Two strictly correlated electrons in a dot of 14 squares

In the continuous plane, the density ρ is constant on unit squares, listed with their lowest corners: A (0,0) 0.1, B (1,0) 0.1, C (2,0) 0.1, D (3,0) 0.05, E (0,1) 0.1, F (1,1) 0.2, G (2,1) 0.1, H (3,1) 0.1, J (4,1) 0.05, K (1,2) 0.65, L (2,2) 0.2, M (3,2) 0.1, P (4,2) 0.05, Q (3,3) 0.1. Pairs at distance d repel with w = 1/d. V is the least mean repulsion of any plan, a joint distribution of the 2 positions with density ρ.

Bounds on V are rounded outwards (lower ones down, upper ones up). Gaps come from the printed numbers.

With ∫rρ = (4.2, 3.85) and ∫r²ρ ≈ 20.133, the mean d² of a pair is at most about 2(20.133 − 32.463/2) = 7.803, which would need a fixed centre of mass. As w is falling and convex in d², V ≥ 0.357.

A plan on cell centres becomes a continuous one, with the same distances, when all particles slide together across their cells. This one gives V ≤ 0.464:
probability | cells | d² | repulsion, rounded
0.05 | AK | 5 | 0.447
0.05 | AL | 8 | 0.354
0.1 | BK | 4 | 0.500
0.1 | CK | 5 | 0.447
0.05 | DK | 8 | 0.354
0.1 | EL | 5 | 0.447
0.05 | FL | 2 | 0.707
0.05 | FM | 5 | 0.447
0.1 | FQ | 8 | 0.354
0.1 | GK | 2 | 0.707
0.1 | HK | 5 | 0.447
0.05 | JK | 10 | 0.316
0.05 | KM | 4 | 0.500
0.05 | KP | 9 | 0.333

For a lower bound, take any plan and round each coordinate up or down at random, independently and without bias, to a mesh of spacing h. That adds a variance of h²/6 on average, so if w″ ≤ κ the repulsion rises by at most κh²/6 for each pair and axis, or κh²/3 in all. Lowering 1/d to (3c² − d²)/(2c³) for d < c makes κ = 2/c³. Whatever the plan, each cell's weight goes equally to its corners, giving node occupations m. So for any potential u on the nodes, the rounded plan costs at least the mesh bound, Σmu + min(repulsion − Σu), minimized over all their configurations. For h = 1 and c = 2.5, with an optimal u rounded:
y = 0, x = 0, 1, 2, 3, 4: m = 0.025, 0.05, 0.05, 0.0375, 0.0125; u = 0.035, 0.074, 0.091, 0.074, 0.032
y = 1, x = 0, 1, 2, 3, 4, 5: m = 0.05, 0.125, 0.125, 0.0875, 0.05, 0.0125; u = 0.074, 0.188, 0.229, 0.15, 0.074, 0
y = 2, x = 0, 1, 2, 3, 4, 5: m = 0.025, 0.2375, 0.2875, 0.125, 0.075, 0.025; u = 0.091, 0.229, 0.293, 0.229, 0.091, 0.007
y = 3, x = 1, 2, 3, 4, 5: m = 0.1625, 0.2125, 0.1, 0.0625, 0.0125; u = 0.191, 0.229, 0.153, 0.074, 0
y = 4, x = 3, 4: m = 0.025, 0.025; u = 0.074, 0.035
Rounded down, Σmu is 0.3638 and the minimum is 0.0123, with particles at (3, 0) and (1, 3).

Finer meshes, with upper bounds from sliding plans across cells of side h (the best of which stands for V in gap/V), give
h | nodes | c | mesh bound | κh²/3, rounded up | V ≥ | V ≤ | gap/V | time
1 | 24 | 2.5 | 0.376 | 0.043 | 0.333 | 0.464 | 32% | 0.02 s
1/2 | 75 | 2.2 | 0.403 | 0.016 | 0.387 | 0.427 | 9.6% | 0.03 s
1/3 | 154 | 2.2 | 0.4061 | 0.0070 | 0.3991 | 0.4197 | 5.0% | 0.05 s
1/4 | 261 | 2.1 | 0.4096 | 0.0045 | 0.4051 | 0.4170 | 2.9% | 0.1 s
1/6 | 559 | 2 | 0.4121 | 0.0024 | 0.4097 | 0.4153 | 1.4% | 0.5 s
1/8 | 969 | 1.9 | 0.41325 | 0.00152 | 0.41173 | 0.41465 | 0.70% | 1 s

Averages over the finest plan (uncertified):
one electron in | its partner's position | distance
A, around (0.5, 0.5) | (2.1, 2.4) | 2.5
B, around (1.5, 0.5) | (1.9, 2.8) | 2.3
C, around (2.5, 0.5) | (1.5, 2.7) | 2.4
D, around (3.5, 0.5) | (1.6, 2.4) | 2.7
E, around (0.5, 1.5) | (2.6, 2.2) | 2.3
F, around (1.5, 1.5) | (3.0, 3.1) | 2.4
G, around (2.5, 1.5) | (1.1, 2.7) | 2.1
H, around (3.5, 1.5) | (1.2, 2.4) | 2.5
J, around (4.5, 1.5) | (1.6, 2.2) | 3.0
K, around (1.5, 2.5) | (2.9, 1.2) | 2.5
L, around (2.5, 2.5) | (0.7, 1.2) | 2.3
M, around (3.5, 2.5) | (1.2, 2.0) | 2.4
P, around (4.5, 2.5) | (1.6, 2.1) | 2.9
Q, around (3.5, 3.5) | (1.7, 1.6) | 2.6